Bound states of a network with two attractive vertices and two leads

The wires are AB, AC, AH, BC, BD, CD, CE, EF, EG, FG of length 1; EH of length 2. Half-infinite leads start at E and H. A continuous ψ has the energy ∫ψ′² + Σαψ(vertex)², with α = −2 at D; α = −1 at F; α = 0 at A, B, C and H; α = 1 at E and G. Count the levels λ = −κ² below the continuum, and bound them.

Bounds on λ and κ are rounded outwards (lower ones down, upper ones up), and for the supersolution κ coth κℓ is rounded down and κ/sinh κℓ up. Percentages and factors come from the printed bounds, and are rounded up.

For given vertex values, named after the vertices, the least energy is approached with ψ linear on the wires and nearly constant on the leads:

3A² + 3B² + 4C² + 9E²/2 + F² + 3G² + 3H²/2 − 2AB − 2AC − 2AH − 2BC − 2BD − 2CD − 2CE − 2EF − 2EG − EH − 2FG
= (F − E − G)² + 2(G − E)² + (3/2)(E − 2C/3 − H/3)² + (4/3)(H − 3A/4 − C/4)² + (9/4)(A − 4B/9 − 5C/9)² + (23/9)(B − 14C/23 − 9D/23)² + (37/23)(C − D)² − 2D².

With one negative square, there is exactly one negative level.

Cutting every wire at its midpoint lowers all levels, and forcing ψ = 0 at a vertex's neighbours raises the lowest. Either way, each attractive vertex is left at the centre of a star, whose κ solves one equation.

vertex | cut star | pinned star
D | κ[2 tanh(κ/2)] = 2, κ ≤ 1.544 | unbound: Σ1/ℓ = 2 ≥ 2
F | κ[2 tanh(κ/2)] = 1, κ ≤ 1.044 | unbound: Σ1/ℓ = 2 ≥ 1

So λ₁ ≥ −2.39. No pinned star binds, though the network does.

For given vertex values, the least energy plus κ²∫ψ² is a quadratic form. Its matrix Q has the diagonal α + κ×(leads) + Σκ coth κℓ and the off-diagonals −κ/sinh κℓ. At κ = 0.92, (κ coth κℓ, κ/sinh κℓ) is (1.267, 0.872) for ℓ = 1; (0.967, 0.300) for ℓ = 2. Rounded down and applied to (8, 17, 14, 51, 3, 3, 2, 3), Q gives

A: 3.801×8 − 0.872×(17 + 14 + 3) = 0.76
B: 3.801×17 − 0.872×(8 + 14 + 51) = 0.961
C: 5.068×14 − 0.872×(8 + 17 + 51 + 3) = 2.064
D: 0.534×51 − 0.872×(17 + 14) = 0.202
E: 6.688×3 − 0.872×(14 + 3 + 2) − 0.300×3 = 2.596
F: 1.534×3 − 0.872×(3 + 2) = 0.242
G: 3.534×2 − 0.872×(3 + 3) = 1.836
H: 3.154×3 − 0.872×8 − 0.300×3 = 1.586

Such a positive vector with no negative row (a supersolution) makes Q positive semidefinite, so λ₁ ≥ −0.8464. In general Q has one negative pivot for each level below −κ². Take the pivots from A to H.

At κ = 0.905 they are 3.78, 3.57, 4.51, 0.016, 3.38, 1.29, 2.35, 0.282, and at 0.904 the negative one is H's −0.71, so −0.8191 ≤ λ₁ ≤ −0.8172.

Against that upper bound, κ² of the deepest cut star overstates the binding energy by at most a factor of 3.0, and the supersolution, with κ set just above the numerical ground state's, overstates it by at most 3.6%.

With R the inverse of the zero-energy form's matrix, changing one α by −1/Rᵥᵥ makes that form singular, and a level passes through zero.

vertex | α | Rᵥᵥ | the count becomes
A | 0 | 33/74 | 2 for α < −74/33 ≈ −2.24
B | 0 | 9/74 | 2 for α < −74/9 ≈ −8.22
C | 0 | 9/74 | 2 for α < −74/9 ≈ −8.22
D | −2 | −1/2 | 0 for α ≥ 0
E | 1 | 63/74 | 2 for α < −11/63 ≈ −0.175
F | −1 | 363/74 | 2 for α < −437/363 ≈ −1.20
G | 1 | 50/37 | 2 for α < 13/50 ≈ 0.260
H | 0 | 75/74 | 2 for α < −74/75 ≈ −0.987